Power iteration with two-sided bounds for a lattice exciton on a bow tie

The bonds ⟨ij⟩ are 1–2, 1–3, 2–3, 3–4, 3–5, 4–5. An electron hops with amplitude −t and a hole with −t′. They have energy U on the same site and V on bonded sites. Enclose the lowest eigenvalue E₀ for
  (a) t = 3; t′ = 3; U = −2; V = −2
  (b) t = 3; t′ = 4 on 1–2, 4–5 and 1 elsewhere; U = −8; V = 0
  (c) t = 1; t′ = 1; U = −6; V = −2
  (d) t = 3; t′ = 2; U = −2; V = −2

Bounds are rounded outwards (lower ones down, upper ones up). Percentages come from the rounded numbers as printed.

(a) Let ψ depend on the particles' sites, in the order named. No off-diagonal element is positive, so by Perron–Frobenius some ground state is nonnegative and has every symmetry. Up to the site permutations (1 4 2 5) and (1 2), the amplitudes (with their weights) are ψ₁ on [1,1] (4), ψ₂ on [1,2] (4), ψ₃ on [1,3] (4), ψ₄ on [1,4] (8), ψ₅ on [3,1] (4), ψ₆ on [3,3] (1). The weight w counts the configurations that share an amplitude. H is symmetric for the squared norm Σ wψ², and ⟨H⟩ = Σ wψ(Hψ)/Σ wψ². On the amplitudes, H acts as
  (Hψ)₁ = −2ψ₁ − 6ψ₂ − 3ψ₃ − 3ψ₅
  (Hψ)₂ = −6ψ₁ − 2ψ₂ − 3ψ₃ − 3ψ₅
  (Hψ)₃ = −3ψ₁ − 3ψ₂ − 5ψ₃ − 6ψ₄ − 3ψ₆
  (Hψ)₄ = −3ψ₃ − 6ψ₄ − 3ψ₅
  (Hψ)₅ = −3ψ₁ − 3ψ₂ − 6ψ₄ − 5ψ₅ − 3ψ₆
  (Hψ)₆ = −12ψ₃ − 12ψ₅ − 2ψ₆

For any positive ψ, E₀ lies between the least and the greatest ratio Hψ/ψ (Collatz–Wielandt), taken entry by entry. A well-chosen constant minus H amplifies the ground state. Apply 1 − H repeatedly, removing common factors. Each row gives valid bounds, rounded outwards, with the first entry that sets each, and the best are kept:
ψ | Hψ | least ratio | greatest ratio
(1, 1, 1, 1, 1, 1) | (−14, −14, −20, −12, −20, −26) | −26.0000 (ψ₆) | −12.0000 (ψ₄)
(15, 15, 21, 13, 21, 27) | (−246, −246, −354, −204, −354, −558) | −20.6667 (ψ₆) | −15.6923 (ψ₄)
(261, 261, 375, 217, 375, 585) | (−4338, −4338, −6498, −3552, −6498, −10170) | −17.3847 (ψ₆) | −16.3686 (ψ₄)
The last ψ has ⟨H⟩ = −40667466/2388905 ≤ −17.0234.

Hence −17.3847 ≤ E₀ ≤ −17.0234, a gap of 2.4% of the trial energy's depth below the best unsymmetrized configuration (at −2). Numerically (uncertified) E₀ ≈ −17.0353, so the lower bound has 97% of the slack.

(b) Now
  (Hψ)₁ = −8ψ₁ − 7ψ₂ − ψ₃ − 3ψ₅
  (Hψ)₂ = −7ψ₁ − ψ₃ − 3ψ₅
  (Hψ)₃ = −ψ₁ − ψ₂ − 3ψ₃ − 2ψ₄ − 3ψ₆
  (Hψ)₄ = −ψ₃ − 7ψ₄ − 3ψ₅
  (Hψ)₅ = −3ψ₁ − 3ψ₂ − 6ψ₄ − 4ψ₅ − ψ₆
  (Hψ)₆ = −12ψ₃ − 4ψ₅ − 8ψ₆

Apply 1 − H repeatedly:
ψ | Hψ | least ratio | greatest ratio
(1, 1, 1, 1, 1, 1) | (−19, −11, −10, −11, −17, −24) | −24.0000 (ψ₆) | −10.0000 (ψ₃)
(20, 12, 11, 12, 18, 25) | (−309, −205, −164, −149, −265, −404) | −17.0834 (ψ₂) | −12.4166 (ψ₄)
(329, 217, 175, 161, 283, 429) | (−5175, −3327, −2680, −2151, −4165, −6664) | −15.7295 (ψ₁) | −13.3602 (ψ₄)
The last ψ has ⟨H⟩ = −21918260/1455585 ≤ −15.0580.

Hence −15.7295 ≤ E₀ ≤ −15.0580, a gap of 9.5% of the trial energy's depth below the best unsymmetrized configuration (at −8). Numerically E₀ ≈ −15.1523, so the lower bound has 86% of the slack.

(c) Now
  (Hψ)₁ = −6ψ₁ − 2ψ₂ − ψ₃ − ψ₅
  (Hψ)₂ = −2ψ₁ − 2ψ₂ − ψ₃ − ψ₅
  (Hψ)₃ = −ψ₁ − ψ₂ − 3ψ₃ − 2ψ₄ − ψ₆
  (Hψ)₄ = −ψ₃ − 2ψ₄ − ψ₅
  (Hψ)₅ = −ψ₁ − ψ₂ − 2ψ₄ − 3ψ₅ − ψ₆
  (Hψ)₆ = −4ψ₃ − 4ψ₅ − 6ψ₆

Apply −2 − H repeatedly:
ψ | Hψ | least ratio | greatest ratio
(1, 1, 1, 1, 1, 1) | (−10, −6, −8, −4, −8, −14) | −14.0000 (ψ₆) | −4.0000 (ψ₄)
(4, 2, 3, 1, 3, 6) | (−34, −18, −23, −8, −23, −60) | −10.0000 (ψ₆) | −7.6666 (ψ₃)
(26, 14, 17, 6, 17, 48) | (−218, −114, −151, −46, −151, −424) | −8.8824 (ψ₃) | −7.6666 (ψ₄)
(166, 86, 117, 34, 117, 328) | (−1402, −738, −999, −302, −999, −2904) | −8.8824 (ψ₄) | −8.4457 (ψ₁)
The last ψ has ⟨H⟩ = −3154520/366152 ≤ −8.6153.

Hence −8.8824 ≤ E₀ ≤ −8.6153, a gap of 10% of the trial energy's depth below the best unsymmetrized configuration (at −6). Numerically E₀ ≈ −8.6266, so the lower bound has 96% of the slack.

(d) Now
  (Hψ)₁ = −2ψ₁ − 5ψ₂ − 2ψ₃ − 3ψ₅
  (Hψ)₂ = −5ψ₁ − 2ψ₂ − 2ψ₃ − 3ψ₅
  (Hψ)₃ = −2ψ₁ − 2ψ₂ − 5ψ₃ − 4ψ₄ − 3ψ₆
  (Hψ)₄ = −2ψ₃ − 5ψ₄ − 3ψ₅
  (Hψ)₅ = −3ψ₁ − 3ψ₂ − 6ψ₄ − 4ψ₅ − 2ψ₆
  (Hψ)₆ = −12ψ₃ − 8ψ₅ − 2ψ₆

Apply 1 − H repeatedly:
ψ | Hψ | least ratio | greatest ratio
(1, 1, 1, 1, 1, 1) | (−12, −12, −16, −10, −18, −22) | −22.0000 (ψ₆) | −10.0000 (ψ₄)
(13, 13, 17, 11, 19, 23) | (−182, −182, −250, −146, −266, −402) | −17.4783 (ψ₆) | −13.2727 (ψ₄)
(195, 195, 267, 157, 285, 425) | (−2754, −2754, −4018, −2174, −4102, −6334) | −15.0487 (ψ₃) | −13.8471 (ψ₄)
The last ψ has ⟨H⟩ = −18686238/1292073 ≤ −14.4622.

Hence −15.0487 ≤ E₀ ≤ −14.4622, a gap of 4.7% of the trial energy's depth below the best unsymmetrized configuration (at −2). Numerically E₀ ≈ −14.4834, so the lower bound has 96% of the slack.